Quantum Max Cut on a graph with 8 vertices and 13 edges

On 8 qubits, hᵢⱼ = (1 − SWAPᵢⱼ)/2 projects on a singlet. Bound the top eigenvalue λ of Σ hᵢⱼ over the 13 edges 1–2, 1–4, 2–3, 2–7, 2–8, 3–4, 4–5, 4–6, 5–6, 5–8, 6–7, 6–8, 7–8.

Bounds are rounded outwards (lower ones down, upper ones up). Percentages come from the printed bounds, and the share of λ that the matching achieves is rounded down.

Any state's score bounds λ from below. A maximum cut, {1,3,5,7,8} | {2,4,6}, misses 4–6, 5–8, 7–8, and scores 10/2 as a product state. Singlets on the matching 1–4, 2–3, 5–8, 6–7 leave 1/4 on the other edges, and score 4 + 9/4 = 6.25.

From above, a star of d edges has Σh ≤ (d+1)/2, so the positive parts of 2⟨h⟩ − 1 form a fractional matching. Its dual, yᵢ + yⱼ ≥ 1 with y = 1/2 on every vertex, gives λ ≤ (13 + 4)/2 = 8.5.

Squares of Hermitian operators are nonnegative, and expand by h² = h and {hᵢⱼ, hᵢₖ} = (hᵢⱼ + hᵢₖ − hⱼₖ)/2. Images are under the 4 symmetries generated by (1 3) and (2 4)(5 7)(6 8).
  (6 − 3(h₁₂ + h₂₃) − 2(h₂₇ + h₂₈))² = 36 − 16.5(h₁₂ + h₂₃) − 12(h₂₇ + h₂₈) − 4.5h₁₃ − 3(h₁₇ + h₁₈ + h₃₇ + h₃₈) − 2h₇₈, weight 18, 2 images
  (6 − 2h₂₇ − 4h₆₇ − 3h₇₈)² = 36 − 13h₂₇ − 22h₆₇ − 18h₇₈ − 4h₂₆ − 3h₂₈ − 6h₆₈, weight 5, 2 images
  (8 − 3h₂₈ − 5h₅₈ − 2h₆₈ − 4h₇₈)² = 64 − 22.5h₂₈ − 32.5h₅₈ − 16h₆₈ − 28h₇₈ − 7.5h₂₅ − 3h₂₆ − 6h₂₇ − 5h₅₆ − 10h₅₇ − 4h₆₇, weight 3, 2 images
  (3 − 2(h₅₆ + h₅₈ + h₆₈))² = 9 − 6(h₅₆ + h₅₈ + h₆₈), weight 12, 2 images
The weighted sum is ≥ 0, with constant 2×18×36 + 2×5×36 + 2×3×64 + 2×12×9 = 2256. Dropping non-edges, each coefficient of −h should reach 297:
  1–2, 1–4, 2–3, 3–4: 18×16.5 = 297
  2–7, 4–5: 18×12 + 5×13 + 3×6 = 299
  2–8, 4–6: 18×12 + 5×3 + 3×22.5 = 298.5
  5–6, 7–8: 18×2 + 5×18 + 3×5 + 3×28 + 12×6 = 297
  5–8, 6–7: 5×22 + 3×32.5 + 3×4 + 12×6 = 291.5, short by 5.5 each
  6–8: 2×5×6 + 2×3×16 + 2×12×6 = 300
Since h ≤ 1, λ ≤ (2256 + 11)/297 < 7.6330.

Diagonalization certifies 7.05895 ≤ λ ≤ 7.05896. Measured from the lower end, the stars are 20% off and these squares 8.1%. At level k of a hierarchy, a semidefinite program finds the best sum of squares of degree-k polynomials in Paulis or swaps:
  Pauli level 1 (13 moments): λ ≤ 9.1544, 30% off
  swap level 1 (88 moments): λ ≤ 7.1470, 1.2% off
  Pauli level 2 (88 moments): λ ≤ 7.0696, 0.15% off
  swap level 1 plus products of two edges (190 moments, 0.2 s): λ ≤ 7.05896, <0.001% off

Uncertified ⟨h⟩ at swap level 1 (in brackets, the top eigenstate), for one edge of each symmetry class: 0.70 (0.74) on 1–2, 0.37 (0.28) on 2–7, 0.36 (0.30) on 2–8, 0.56 (0.65) on 5–6, 0.83 (0.82) on 5–8, 0.09 (0.02) on 6–8. The relaxation puts 7.561 on the 21 pairs within {1,2,4…8}, where a total spin ≥ 1/2 allows (7 − 1)(7 + 3)/8 = 7.5. That constraint with its symmetry images gives 7.1227, closing 28% of the gap.

Total spin 4 scores 0. For each lower total spin S, the top eigenvalue, and its bound from swap level 1 with ⟨hS²⟩ = S(S+1)⟨h⟩ imposed:
  S = 3, irrep [7,1], dimension 8 − 1 = 7: x/2 ≈ 2.866, where x² − 8x + 13 = 0; bound 2.916
  S = 2, irrep [6,2], dimension 28 − 8 = 20: 5.271; bound 5.345
  S = 1, irrep [5,3], dimension 56 − 28 = 28: 6.613; bound 6.745
  S = 0, irrep [4,4], dimension 70 − 56 = 14: 7.059; bound 7.072
Only S = 0 has a bound reaching λ.

By the printed squares alone, the matching achieves 6.25/7.6330 ≥ 81.8% of λ.